Ising model on the pyrochlore lattice, with J₁, J₂ and Y

The infinite pyrochlore lattice has sites (0,0,0), (1,1,0), (1,0,1), (0,1,1), repeated with periods (2,2,0), (2,0,2) and (0,2,2), with metric R² = x² + y² + z². Each site has a spin σ = ±1, and H = Σ J σᵢσⱼ + Σ Y σᵢσⱼσₖσₗ, counting each pair once, with couplings labelled by symmetry class. Y acts on every image of the tetrahedron (−1,−1,0), (0,0,0), (1,0,1), (0,1,1) (6 per site).

class | R² | example | pairs per site
1 | 2 | (0,0,0) to (1,1,0) | 3
2 | 6 | (0,0,0) to (2,−1,1) | 6

Bound the ground-state energy per site, E₀, for (J₁, J₂, Y) = (3, −1, 1), (3, 1, 1), (3, 3, 1), (−5, 1, 1) and (−4, −1, 1).

With spatial averages C = ⟨σᵢσⱼ⟩ and U = ⟨σᵢσⱼσₖσₗ⟩, the energy per site is E = 3J₁C₁ + 6J₂C₂ + 6YU. An inequality that holds in every state of a small cluster can be averaged over all the cluster's symmetry images. That makes it a linear constraint on these moments in any configuration, periodic or not. Below, a, b, c, … are the values on a cluster's sites, in order, and brackets give the classes of their pairs. Each step adds a constraint that the last optimum violates, and minimizes E again. The steps were picked from a wider search, with the final certificate known.

For (3, −1, 1), E = 9C₁ − 6C₂ + 6U. Term by term, E ≥ −21 at the moments (C₁, C₂, U) = (−1, 1, −1).
On the triangle a (0,0,0), b (1,1,0), c (2,−1,1) [ab in class 1; ac, bc in 2], ⟨(a+b−c)²⟩ = 3 + 2C₁ − 4C₂ ≥ 1, as the sum is odd, so L₁ = 1 + C₁ − 2C₂ ≥ 0. It was −2 at the last optimum; now linear programming gives E ≥ −15 at (−1, 0, −1).
On the equilateral triangle a (0,0,0), b (1,1,0), c (1,0,1) [all pairs in class 1], (a+b+c)² ≥ 1 gives L₂ = 1 + 3C₁ ≥ 0. It was −2; now E ≥ −11 at (−1/3, 1/3, −1).
On the tetrahedron a (−1,−1,0), b (0,0,0), c (1,0,1), d (0,1,1) [ab, bc, bd, cd in 1; ac, ad in 2; abcd in U], ⟨(1−a)(1−b)(1+c)(1+d) + (1+a)(1+b)(1−c)(1−d)⟩ = 2 − 4C₂ + 2U, so L₃ = 1 − 2C₂ + U ≥ 0. It was −2/3; now E ≥ −9 at (−1/3, 0, −1).
On the sites of L₃, ⟨(1−a)(1−b)(1−c)(1−d) + (1+a)(1+b)(1+c)(1+d)⟩ = 2 + 8C₁ + 4C₂ + 2U, so L₄ = 1 + 4C₁ + 2C₂ + U ≥ 0. It was −4/3; now E ≥ −7 at (−1/3, 1/3, −1/3).
The certificate is E + 7 = L₂ + (9/2)L₃ + (3/2)L₄, in which no term is negative. From above, a search of periodic cells suggests σ = −1 only where 2x + y ≡ 0, 1 mod 4 (8-site cell). Per cell 16 of 24 and 16 of 48 pairs are antiparallel, which matches the optimum, so E₀ = −7.
Relative to the ordering energy (a uniformly random configuration’s energy minus this one’s), 7, the gap went 200%, 114%, 57%, 29%, 0, and dropping one constraint reopens it to 46% (L₃) or 29% (L₄). Dropping just L₂ costs nothing. For general couplings the multipliers are J₁ − 2J₂ − 4Y on L₂, (6Y − 3J₂)/2 on L₃ and (3J₂ + 6Y)/2 on L₄. Varying J₂ alone, the proof holds for −2 ≤ J₂ ≤ −1/2. Above −1/2 the structure is beaten by σ = +1 only where x + y − z ≡ 2 mod 4 (4-site cell), with moments (0, 0, −1).

For (3, 1, 1), E = 9C₁ + 6C₂ + 6U. With L₁ to L₄, E ≥ −15/2 at (1/2, −1, −1).
On (2,2,0), (1,0,1), (3,1,2) [all pairs in class 2], (a+b+c)² ≥ 1 gives L₅ = 1 + 3C₂ ≥ 0. It was −2; now E ≥ −13/2 at (1/6, −1/3, −1).
On the tetrahedron a (−1,−1,0), b (0,0,0), c (1,0,1), d (0,1,1), add these lines, whose means follow the arrows:
  −(ab + cd) → −2C₁
  abcd → U
Over 2⁴ states the least sum is −1, so L₆ = 1 − 2C₁ + U ≥ 0. It was −1/3; now E ≥ −6 at (0, 0, −1).
The certificate is E + 6 = 3L₄ + (3/2)L₆ + (3/2)(1 + U). Take σ = +1 only where x + y − z ≡ 2 mod 4 (4-site cell). Per cell 6 of 12 and 12 of 24 pairs are antiparallel, which matches the optimum, so E₀ = −6.
Relative to the ordering energy, 6, the gap went 25%, 8.3%, 0, and dropping one constraint reopens it to 83% (L₄) or 8.3% (L₆). As C₂ = (1/2)L₄ + L₆ − (3/2)(1 + U), any configuration within ε of E₀ has −ε ≤ C₂ ≤ (2/3)ε.

For (3, 3, 1), E = 9C₁ + 18C₂ + 6U. With L₁ to L₆, E ≥ −29/3 at (1/9, −1/3, −7/9).
On a (1,1,0), b (2,2,0), c (1,0,1), d (0,1,1), e (3,2,1), f (2,0,2), add:
  −(ab + cf) − 2be → −4C₁
  2(ae + ef) + af + bc + bd + df → 8C₂
  2bf − 2ce → 0, in a further class 3, with R² = 8
  3(abcd + acdf) → 6U
Over 2⁶ states the least sum is −6, so L₇ = 3 − 2C₁ + 4C₂ + 3U ≥ 0. It was −8/9; now E ≥ −61/7 at (1/21, −1/3, −11/21).
On a (3,0,−1), b (2,1,−1), c (0,0,0), d (1,1,0), e (2,2,0), f (2,−1,1), g (1,0,1), add:
  bd + dg − (ab + fg) → 0, in class 1
  2af + ad + ae + bc + cf + df + eg → 8C₂
  abde + bcdg + bdeg + cdfg → 4U
Over 2⁷ states the least sum is −4, so L₈ = 1 + 2C₂ + U ≥ 0. It was −4/21; now E ≥ −8 at (0, −1/3, −1/3).
The certificate is E + 8 = (9/4)L₄ + 2L₅ + (15/4)L₈. Take σ = −1 only at (0,0,0), (1,0,1), (0,1,1), (0,3,3), with periods (2,0,2), (2,0,−2), (0,4,0) (8-site cell). Per cell 12 of 24 and 32 of 48 pairs are antiparallel, which matches the optimum, so E₀ = −8.
Relative to the ordering energy, 8, the gap went 21%, 8.9%, 0, and dropping one constraint reopens it to 38% (L₄), 50% (L₅) or 8.9% (L₈). The simpler choice of σ = +1 only where x + y − z ≡ 2 mod 4 (4-site cell) has moments (0, 0, −1), so the certificate's nonzero term is L₅ = 1, and it lies 2·1 = 2 above the lower bound.

For (−5, 1, 1), E = −15C₁ + 6C₂ + 6U. With L₁ to L₈, E ≥ −11 at (1, −1/3, 1).
On (−1,−1,0), (0,0,0), (1,0,1) [ab, bc in 1; ac in 2], (a−b+c)² ≥ 1 gives L₉ = 1 − 2C₁ + C₂ ≥ 0. It was −4/3; now E ≥ −9 at (1/3, −1/3, −1/3).
The certificate is E + 9 = (3/2)L₅ + 6L₆ + (3/2)L₉. Take σ = −1 only where y ≡ 0, 3 mod 4 (8-site cell). Per cell 8 of 24 and 32 of 48 pairs are antiparallel, which matches the optimum, so E₀ = −9.
Relative to the ordering energy, 9, the gap went 22%, 0, and dropping one constraint reopens it to 37% (L₆) or 22% (L₉). Dropping just L₅ costs nothing. For general couplings the multipliers are (J₁ + 4J₂ + 4Y)/2 on L₅, 6Y on L₆ and (−3J₁ − 12Y)/2 on L₉. Varying Y alone, the proof holds for 1/4 ≤ Y ≤ 5/4. Below 1/4 the structure is beaten by σ = +1 everywhere, with moments (1, 1, 1).

For (−4, −1, 1), E = −12C₁ − 6C₂ + 6U. With L₁ to L₉, E ≥ −12 at (1, 1, 1).
The certificate is E + 12 = 3L₃ + 3L₆ + 6(1 − C₁). Take σ = +1 everywhere. Per cell 0 of 12 and 0 of 24 pairs are antiparallel, which matches the optimum, so E₀ = −12.
As C₂ = 1 − (1/2)L₃ + (1/2)L₆ − (1 − C₁), and C₂ ≤ 1 always, any configuration within ε of E₀ has 1 − (1/6)ε ≤ C₂ ≤ 1.

The searches whose results were kept took 1 s.